BH⁵⁺ at a bond length of 1: bounding the electron's mean position along the axis from both sides by a moment bootstrap

An electron moves around two fixed nuclei on the z axis: A, of charge 5, at z = −0.5, and B, of charge 1, at z = 0.5. The boron nucleus is A, not B. The electron's distances are a from A and b from B. E is the ground-state energy. In atomic units, without the constant Coulomb energy between A and B,
  H = −∇²/2 + V, with V = −5/a − 1/b.
Take it as known from a trial state that E ≤ −13.504. The trial state's other means are not bounds, however. The task is to bound the electron's mean position along the axis in the exact state, without a basis set.

The configurations are |a − b| ≤ 1 ≤ a + b. Let c = (a² + b² − 1)/(2ab), the cosine of the angle between the directions to A and B. The lowest state is unique and has no nodes, so it is a function of a and b. With Δ = ∇²,
  |∇a|² = 1, |∇b|² = 1, ∇a·∇b = c, Δa = 2/a, Δb = 2/b.
The quantity to bound is the mean of O = a²/2 − b²/2. In the trial state, which comes from a large variational calculation, this mean is about −0.493 (computed).

Let ψ be the lowest state, ⟨X⟩ the mean of X with weight |ψ|², and g = ∇ ln ψ. For any function f, ⟨f(H − E)⟩ = 0, which after integrating by parts reads
  ⟨f|g|²/2 + f(V − E) − Δf/4⟩ = 0.
For any vector field Y, integrating by parts gives
  ⟨Y·g + div Y/2⟩ = 0,
where div(h∇v) = ∇h·∇v + hΔv. Here Y and ∇f must stay bounded near the charges, have no jumps, and grow at most like a power, so that no boundary term is left. The bootstrap keeps a few of these identities, forgets that they come from a wave function, and allows any probability distribution of the configuration and of g that satisfies them. The bound is the most extreme mean of any allowed distribution. An identity that this distribution already satisfies can't improve it alone. One that it violates may not either, if other distributions tie with it. To prove a bound, add the identities with multipliers, so that f and Y become sums. Completing the square in g gives
  ⟨f(V − E) − Δf/4 + div Y/2 − |Y|²/(2f)⟩ ≤ 0, provided that f ≥ 0.
As f ≥ 0, this stays true with E raised to −13.504. Call the function in these brackets U. Then if O + U ≥ C everywhere, ⟨O⟩ ≥ C, and if O − U ≤ C everywhere, ⟨O⟩ ≤ C. “Proved” means that this was verified rigorously for all configurations by Bernstein subdivision. Proved bounds are rounded outwards. Limits are for ε → 0⁺, and a vanishing probability can still add to a mean that is large there. The distributions are rounded, so they meet even the kept identities only to within about 3% of their terms.

Each round scans a list of 27 simple identities (28 for the upper bound) for single additions, taking each f with its matching Y. It also looks for groups, by adding all the identities up to some degree and, if they gain, dropping the least useful in turn. It sets aside additions that gain too little, are numerically doubtful, or would bring more than 6 new identities or 14 in all. Of the rest it keeps the one with the largest estimate of ln(old gap/new gap)/(n + 1), even if another has a better bound. Here n is the number of identities added, and the gap is to the trial state's mean of O. Any other additions shown are picked afterwards, and only if their bounds are worse and don't nearly tie. The tests on the distributions also come afterwards, and play no part in the choice.

First the lower bound. Start with (1), (2) and (3):
  (1) f = 1: ⟨|g|²⟩/2 − 5⟨1/a⟩ − ⟨1/b⟩ − E = 0.
  (2) Y = ∇a: ⟨∇a·g⟩ + ⟨1/a⟩ = 0.
  (3) Y = ∇b: ⟨∇b·g⟩ + ⟨1/b⟩ = 0.
No bound is found with these alone, so the search first adds (4), (5) and (6):
  (4) f = b²: ⟨b²|g|²⟩/2 − 3/2 − 5⟨b²/a⟩ − ⟨b⟩ − E⟨b²⟩ = 0.
  (5) Y = b²∇a: ⟨b²∇a·g⟩ + ⟨b²/a⟩ + ⟨bc⟩ = 0.
  (6) Y = b²∇b: ⟨b²∇b·g⟩ + 2⟨b⟩ = 0.
With f = 0.0145 + 0.074b² and Y = (0.15 + 0.3b²)∇a + (0.015 + 0.01b²)∇b, ⟨O⟩ ≥ −0.544 is proved.
The allowed distribution with the smallest ⟨O⟩ is about this one (computed), which no wave function has:
  probability 0.66 at a = 0.174, b = 0.945 (on the side of A), with g = −5.19∇a − 0.3∇b
  probability 0.34 at a = 0.264, b = 1.264 (on the axis, on the side of A), with g = −4.74∇a − 0.23∇b
  probability 0.068ε at a = 1 + ε, b = ε (at B), with g = −10.3∇a − ∇b

Round 1. Some of the candidate identities, tested on this distribution with E = −13.504:
  (7) Y = ab∇a: ⟨ab∇a·g⟩ + 3⟨b⟩/2 + ⟨ac⟩/2 = 0.
    Here the left side is −1.12 + 1.58 + 0.03 ≈ 0.49.
  (8) Y = b∇a: ⟨b∇a·g⟩ + ⟨b/a⟩ + ⟨c⟩/2 = 0.
    Here the left side is −5.33 + 5.21 + 0.09 ≈ −0.03.
  (9) Y = a∇b: ⟨a∇b·g⟩ + ⟨a/b⟩ + ⟨c⟩/2 = 0.
    Here the left side is −0.342 + 0.261 + 0.093 ≈ 0.012.
Adding identities to those kept so far would give (computed):
  (7): ⟨O⟩ ≥ −0.514
  (8): ⟨O⟩ ≥ −0.542
  (9): ⟨O⟩ ≥ −0.542
Keep (7). With f = 0.014 + 0.074b² and Y = (0.16 + 0.067ab + 0.28b²)∇a + (0.014 + 0.009b²)∇b, ⟨O⟩ ≥ −0.515 is proved.
The allowed distribution with the smallest ⟨O⟩ is about this one (computed), which no wave function has:
  probability 0.75 at a = 0.272, b = 0.941 (on the side of A), with g = −5.35∇a − 0.28∇b
  probability 0.25 at a = 0.35, b = 1.35 (on the axis, on the side of A), with g = −4.72∇a − 0.2∇b
  probability 1.7ε at a = ε, b = 1 + ε (at A), with g = −5∇a − 0.26∇b
  probability 0.09ε at a = 1 + ε, b = ε (at B), with g = −11.4∇a − ∇b

Round 2. Some of the candidate identities, tested on this distribution with E = −13.504:
  (8) as above.
    Here the left side is −5.42 + 5.26 + 0.10 ≈ −0.06.
  (10) Y = b∇b: ⟨b∇b·g⟩ + 3/2 = 0.
    Here the left side is −1.56 + 1.50 ≈ −0.06.
  (11) Y = a∇a: ⟨a∇a·g⟩ + 3/2 = 0.
    Here the left side is −1.52 + 1.50 ≈ −0.02.
  (9) as above.
    Here the left side is −0.401 + 0.372 + 0.095 ≈ 0.066.
Adding identities to those kept so far would give (computed):
  (8): no gain (meaning under about 1% of what is left to gain)
  (10): no gain
  (11): ⟨O⟩ ≥ −0.5140
  (9): ⟨O⟩ ≥ −0.5096
Keep (9). With f = 0.082 + 0.076b² and Y = (0.53 + 0.07ab + 0.26b²)∇a + (0.004 + 0.08a + 0.009b²)∇b, ⟨O⟩ ≥ −0.5101 is proved.
The allowed distribution with the smallest ⟨O⟩ is about this one (computed), which no wave function has:
  probability 0.644 at a = 0.309, b = 0.996 (on the side of A), with g = −5.14∇a − 0.24∇b
  probability 0.22 at a = 0.33, b = 1.33 (on the axis, on the side of A), with g = −4.72∇a − 0.21∇b
  probability 0.13 at a = 0.185, b = 0.815 (between A and B, on the side of A), with g = −5.38∇a − 0.19∇b
  probability 0.006 at a = 1.07, b = 0.07 (on the axis, on the side of B), with g = −6.51∇a − 1.1∇b
  probability 1.7ε at a = ε, b = 1 + ε (at A), with g = −5∇a − 0.082∇b

Round 3. Some of the candidate identities, tested on this distribution with E = −13.504:
  (12) f = a: ⟨a|g|²⟩/2 − ⟨1/a⟩/2 − 5 − ⟨a/b⟩ − E⟨a⟩ = 0.
    Here the left side is 4.06 − 2.58 − 5.00 − 0.38 + 4.08 ≈ 0.18.
  (11) as above.
    Here the left side is −1.56 + 1.50 ≈ −0.06.
  (13) f = ab: ⟨ab|g|²⟩/2 − ⟨a/b⟩/2 − ⟨b/a⟩/2 − ⟨a⟩ − 5⟨b⟩ − ⟨c⟩/2 − E⟨ab⟩ = 0.
    Here the left side is 4.11 − 0.19 − 2.62 − 0.30 − 5.20 − 0.09 + 4.25 ≈ −0.04.
  (14) Y = ab∇b: ⟨ab∇b·g⟩ + 3⟨a⟩/2 + ⟨bc⟩/2 = 0.
    Here the left side is −0.570 + 0.453 + 0.139 ≈ 0.022.
  (15) f = a²: ⟨a²|g|²⟩/2 − 3/2 − ⟨a²/b⟩ − 5⟨a⟩ − E⟨a²⟩ = 0.
    Here the left side is 1.37 − 1.50 − 0.18 − 1.51 + 1.31 ≈ −0.51.
  (16) Y = a²∇b: ⟨a²∇b·g⟩ + ⟨a²/b⟩ + ⟨ac⟩ = 0.
    Here the left side is −0.207 + 0.183 + 0.083 ≈ 0.059.
  (8) as above.
    Here the left side is −5.31 + 5.24 + 0.09 ≈ 0.02.
  (10) as above.
    Here the left side is −1.52 + 1.50 ≈ −0.02.
Adding identities to those kept so far would give (computed):
  (11), (12), (13), (14), (15) and (16): ⟨O⟩ ≥ −0.4959
  (8): no gain
  (11): ⟨O⟩ ≥ −0.5084
  (13) and (14): ⟨O⟩ ≥ −0.5078
  (10): no gain
Keep (11), (12), (13), (14), (15) and (16). Leaving one of them out would give, for example (computed):
  (11), (12), (13), (14) and (16) alone: ⟨O⟩ ≥ −0.4991
  (11), (12), (13), (14) and (15) alone: ⟨O⟩ ≥ −0.5020
With f = 0.3618 − 0.286a − 0.03a² + 0.25ab + 0.02702b² and Y = (1.767 − 1.6a + 1.405ab + 0.16b²)∇a + (−0.0018 + 0.318a − 0.13a² − 0.22ab + 0.005b²)∇b, ⟨O⟩ ≥ −0.4961 is proved.

Now the upper bound. Start with (1), (2) and (3).
No bound is found with these alone, so the search first adds (9) and (12).
With f = 0.08 + 0.09a and Y = 0.5∇a + (0.02 + 0.16a)∇b, ⟨O⟩ ≤ −0.25 is proved.
The allowed distribution with the largest ⟨O⟩ is about this one (computed), which no wave function has:
  probability 0.83 at a = 0.168, b = 0.997 (on the side of A), with g = −5.26∇a − 0.49∇b
  probability 0.17 at a = 1.32, b = 0.32 (on the axis, on the side of B), with g = −2.52∇a − 1.16∇b

Round 1. Some of the candidate identities, tested on this distribution with E = −13.504:
  (15) as above.
    Here the left side is 2.34 − 1.50 − 0.95 − 1.82 + 4.32 ≈ 2.39.
  (17) Y = a²∇a: ⟨a²∇a·g⟩ + 2⟨a⟩ = 0.
    Here the left side is −1.21 + 0.73 ≈ −0.48.
  (11) as above.
    Here the left side is −1.56 + 1.50 ≈ −0.06.
  (16) as above.
    Here the left side is −1.11 + 0.95 + 0.23 ≈ 0.07.
  (10) as above.
    Here the left side is −0.89 + 1.50 ≈ 0.61.
Adding identities to those kept so far would give (computed):
  (11): ⟨O⟩ ≤ −0.268
  (15), (16) and (17): ⟨O⟩ ≤ −0.421
  (10): ⟨O⟩ ≤ −0.279
Keep (15), (16) and (17). Leaving one of them out would give, for example (computed):
  (15) and (17) alone: ⟨O⟩ ≤ −0.416
  (15) and (16) alone: ⟨O⟩ ≤ −0.416
With f = 0.26 − 0.001a + 0.033a² and Y = (1.3 − 0.27a²)∇a + (0.02 + 0.28a + 0.1a²)∇b, ⟨O⟩ ≤ −0.418 is proved.
The allowed distribution with the largest ⟨O⟩ is about this one (computed), which no wave function has:
  probability 0.942 at a = 0.278, b = 1.004 (on the side of A), with g = −4.88∇a − 0.4∇b
  probability 0.033 at a = 1.32, b = 0.32 (on the axis, on the side of B), with g = −2.62∇a − 1.78∇b
  probability 0.025 at a = 0.1, b = 0.9 (between A and B, on the side of A), with g = −4.99∇a − 0.19∇b
  probability 1.3ε at a = ε, b = 1 + ε (at A), with g = −5∇a − 0.077∇b

Round 2. Some of the candidate identities, tested on this distribution with E = −13.504:
  (8) as above.
    Here the left side is −4.83 + 4.94 + 0.08 ≈ 0.19.
  (14) as above.
    Here the left side is −0.352 + 0.462 + 0.066 ≈ 0.176.
  (10) as above.
    Here the left side is −1.02 + 1.50 ≈ 0.48.
Adding identities to those kept so far would give (computed):
  (8): ⟨O⟩ ≤ −0.445
  (14): ⟨O⟩ ≤ −0.450
  (10): ⟨O⟩ ≤ −0.442
Keep (14). With f = 0.2518 − 0.002a + 0.02a² and Y = (1.258 − 0.3a²)∇a + (0.0206 + 0.09a + 0.16a² + 0.16ab)∇b, ⟨O⟩ ≤ −0.448 is proved.
The allowed distribution with the largest ⟨O⟩ is about this one (computed), which no wave function has:
  probability 0.515 at a = 0.335, b = 1.076 (on the side of A), with g = −4.83∇a − 0.5∇b
  probability 0.46 at a = 0.218, b = 0.946 (on the side of A), with g = −4.93∇a − 0.32∇b
  probability 0.018 at a = 1.6, b = 1.2 (on the side of B), with g = −1.63∇a − 2.94∇b
  probability 0.007 at a = 1.08, b = 0.08 (on the axis, on the side of B), with g = −3.33∇a − 1.17∇b
  probability 1.3ε at a = ε, b = 1 + ε (at A), with g = −5∇a − 0.082∇b
  probability 0.055ε at a = 1 + ε, b = ε (at B), with g = −3.55∇a − ∇b

Round 3. Some of the candidate identities, tested on this distribution with E = −13.504:
  (11) as above.
    Here the left side is −1.50 + 1.50 ≈ 0.00.
  (18) f = a²b: ⟨a²b|g|²⟩/2 − ⟨a²/b⟩/2 − 3⟨b⟩/2 − ⟨a²⟩ − 5⟨ab⟩ − ⟨ac⟩ − E⟨a²b⟩ = 0.
    Here the left side is 1.56 − 0.14 − 1.52 − 0.13 − 1.58 − 0.08 + 1.87 ≈ −0.02.
  (19) Y = a²b∇a: ⟨a²b∇a·g⟩ + 2⟨ab⟩ + ⟨a²c⟩/2 = 0.
    Here the left side is −0.633 + 0.631 + 0.031 ≈ 0.029.
  (20) Y = a²b∇b: ⟨a²b∇b·g⟩ + 3⟨a²⟩/2 + ⟨abc⟩ = 0.
    Here the left side is −0.372 + 0.201 + 0.084 ≈ −0.087.
  (6) as above.
    Here the left side is −1.33 + 2.02 ≈ 0.69.
Adding identities to those kept so far would give (computed):
  (11): no gain
  (18), (19) and (20): ⟨O⟩ ≤ −0.476
  (6): ⟨O⟩ ≤ −0.456
Keep (18), (19) and (20). Leaving one of them out would give, for example (computed):
  (18) and (19) alone: ⟨O⟩ ≤ −0.455
  (18) and (20) alone: ⟨O⟩ ≤ −0.451
With f = 0.49655 + 0.0102a − 0.077a² + 0.06a²b and Y = (2.48787 − a² + 0.6a²b)∇a + (0.0298 + 0.03a + 0.4a² + 0.28ab − 0.34a²b)∇b, ⟨O⟩ ≤ −0.476 is proved.
The allowed distribution with the largest ⟨O⟩ is left out, because once rounded it would make an addition that gains look useless.

Round 4. Some of the candidate identities:
  (21) f = b: ⟨b|g|²⟩/2 − ⟨1/b⟩/2 − 1 − 5⟨b/a⟩ − E⟨b⟩ = 0.
Adding identities to those kept so far would give (computed):
  (8) and (21): ⟨O⟩ ≤ −0.4826
Keep (8) and (21). Leaving one of them out would give, for example (computed):
  (8) alone: no gain
  (21) alone: ⟨O⟩ ≤ −0.4775
With f = 0.37055 − 0.0059a − 0.16b − 0.0334a² + 0.1a²b and Y = (1.75 − 0.7b − 0.7a² + 0.8a²b)∇a + (−0.038 − 0.08a + 0.42a² + 0.236ab − 0.34a²b)∇b, ⟨O⟩ ≤ −0.4822 is proved.

Together, −0.4961 ≤ ⟨O⟩ ≤ −0.4822.